A sum of squares for two coupled anharmonic coordinates

A particle in two dimensions has H = −∇² + V with V = 9x⁴ + 2x²y² + 9xy + y² (ħ²/2m = 1). E₀ is its lowest energy. Enclose E₀ between a sum of squares and a Gaussian.

Bounds are rounded outwards (lower ones down, upper ones up). Gaps and percentages come from the rounded numbers as printed.

For any real vector field W, H = ΣAᵢ†Aᵢ + U with Aᵢ = ∂ᵢ + Wᵢ and U = V + div W − |W|². So E₀ ≥ min U.

W = (x, 0) has div W = 1 and |W|² = x², so
  U = 9x⁴ + 2x²y² − x² + 9xy + y² + 1
    = 9(x² − 4/9)² + 2(xy + 1)² + 7(x + 5y/14)² + 3y²/28 − 25/9
and E₀ ≥ −25/9 > −2.78.

W = (14x/5 + 4y/5, 4x/5 + 3y/5) has div W = 17/5 and |W|² = 212x²/25 + 136xy/25 + y², so
  U = 9x⁴ + 2x²y² − 212x²/25 + 89xy/25 + 17/5
    = 9(x² − 106/225)² + 2(xy + 89/100)² − 8177/45000
and E₀ ≥ −8177/45000 > −0.19.

Upper bound. Let ψ² be Gaussian with covariance C = [[α, κ], [κ, β]] and mean 0, so that its kinetic energy is tr C⁻¹/4. Here ⟨V⟩ = 27α² + 2αβ + 4κ² + 9κ + β. With α = 1/6, β = 2/3 and κ = −1/6, E₀ ≤ (2 + 1/2) + (3/4 + 1/3 − 3/2 + 2/3) = 11/4 = 2.75.

So −0.19 ≤ E₀ ≤ 2.75, a gap of 54% of the zero-point energy (5.41). Numerically (uncertified) E₀ ≈ 2.341. On the same scale the lower bounds −2.78 and −0.19 miss it by 95% and 47%, and the upper by 7.6%.